Six s and d bosons between the U(5), O(6) and SU(3) limits: the lowest L = 2 level

In the interacting boson model of a nucleus, six bosons occupy one s and five d states. With n_d the number of d bosons, d̃_m = (−1)^m d_(−m) and T_k = [d† × d̃] coupled to rank k,
H = 4 n_d − Q·Q − 2 T₃·T₃, Q = d†s + s†d̃ − 0.2 (√7/2) T₂,
in units of the quadrupole strength. Bound E, the lowest energy with angular momentum L = 2.

After allowing for any numerical error, bounds are rounded outwards (lower ones down, upper ones up), and gaps come from the printed numbers. In the pair matrices, diagonal elements are rounded down, and the others away from zero.

Q = 0.8 Q′ + 0.2 Q″ mixes generators of O(6) and SU(3), so Q·Q = 0.8 Q′·Q′ + 0.2 Q″·Q″ − 0.28 T₂·T₂. In the labels σ of O(6) and τ of O(5), Q′·Q′ = σ(σ + 4) − τ(τ + 3), while Q″·Q″ = C/2 − 3L(L + 1)/8 with the SU(3) Casimir C = λ² + μ² + λμ + 3λ + 3μ, and T₂·T₂ = [4n_d(n_d + 5) − 4τ(τ + 3) + L(L + 1)]/14. Also T₃·T₃ = τ(τ + 3)/2 − L(L + 1)/10. So at L = 2, H = f − 0.8 σ(σ + 4) − 0.1 C, with f = 4.4 n_d + 0.08 n_d² − 0.28 τ(τ + 3) + 1.77, and E is at least the sum of the parts' minima. This L allows τ = 1, 2, 4, 5 with n_d = τ, τ + 2, …, and f is least at n_d = 1, τ = 1. With σ ≤ 6 and C ≤ 12·15 (at λ = 12, μ = 0), E ≥ 5.13 − 48 − 18 ≥ −60.87. The first two parts both conserve τ, and together are tridiagonal in n_d, since σ(σ + 4) = 6·10 − P†P with P = d̃·d̃ − s². At τ = 1 the diagonal is (−26.87, −17.43, 5.45) and the off-diagonal −0.8·(√280, √216), with no eigenvalue below −37.51. Next, τ = 2 has none below −36.74, τ = 4 none below −34.68 and τ = 5 none below −33.43. So E ≥ −37.51 − 18 ≥ −55.51.

H is also a sum over 15 pairs, once one-body terms are shared among 5 partners. On the pair states (s², d²) of spin 0, (sd, d²) of spin 2 and d² of spin 4, the pair Hamiltonian, rounded so that its lowest eigenvalues can only fall, is [−2, −4.4722; −4.4722, 5.512], [−2.974, 0.7484; 0.7484, −3.118] and −0.388, with lowest eigenvalues ≥ −4.0843, −3.7979 and −0.388. So E ≥ 15·(−4.0843) ≥ −61.27. Fixing ⟨L·L⟩ = 6 gives −53.34. That optimum is no state, since its unrounded moments give Var(n_d) ≈ −3.8.

Squares of one-body operators can't be negative, so they can be subtracted from H first, as can any multiple of L·L − 6, which vanishes in this sector. The best choice, rounded, is 0.04 (n_d − 2.9)² + 0.313 (L·L − 6). The pair matrices become [−1.8973, −4.4722; −4.4722, 8.6163], [−3.2085, 0.7484; 0.7484, −1.8917] and −3.5437, with lowest eigenvalues ≥ −3.5423, −3.5469 and −3.5437. So E ≥ 15·(−3.5469) ≥ −53.21. Unrounded, the bound is −53.19. Reoptimized, it falls to −53.20 without the squares in n_d, while any other one kind can be left out to these digits.

The lowest L = 2 states of the three symmetry limits, and diagonalization (41 states), give upper bounds. The relaxations' moments are uncertified.
source | bound on E | ⟨n_d⟩ | ⟨n_d²⟩ | ⟨Q·Q⟩ | ⟨T₃·T₃⟩
U(5) vibrator | ≤ −34.86 | 1.00 | 1.00 | 36.07 | 1.40
O(6) γ-soft rotor | ≤ −49.42 | 2.43 | 7.43 | 56.34 | 1.40
SU(3) rotor | ≤ −45.63 | 3.73 | 15.38 | 52.69 | 3.93
diagonalization | ≤ −52.98 | 2.44 | 7.39 | 56.73 | 3.00
with squares (40 ms) | ≥ −53.19 | 2.94 | 8.63 | 52.96 | 5.99
pairs and L·L (30 ms) | ≥ −53.34 | 3.50 | 8.50 | 49.54 | 8.90
So −53.19 ≤ E ≤ −52.98, with the lower bound from the unrounded squares, which aren't printed. Relative to the quadrupole energy 56.73, the gaps are 14% for the separate Casimirs, 4.5% for the tridiagonal bound, 0.63% for pairs with ⟨L·L⟩ fixed and 0.37% with squares.

Two lower bounds and the upper bound, for even L up to 8:
L | tridiagonal | with squares | E ≤
0 | −57.82 | −55.06 | −54.85
2 | −55.51 | −53.19 | −52.98
4 | −50.61 | −48.80 | −48.63
6 | −43.17 | −41.88 | −41.76
8 | −33.21 | −32.42 | −32.36
E(2) − E(0) lies between 1.66 and 2.08, and the ratio [E(4) − E(0)]/[E(2) − E(0)] between 3.00 and 3.75, which excludes a harmonic vibrator's 2.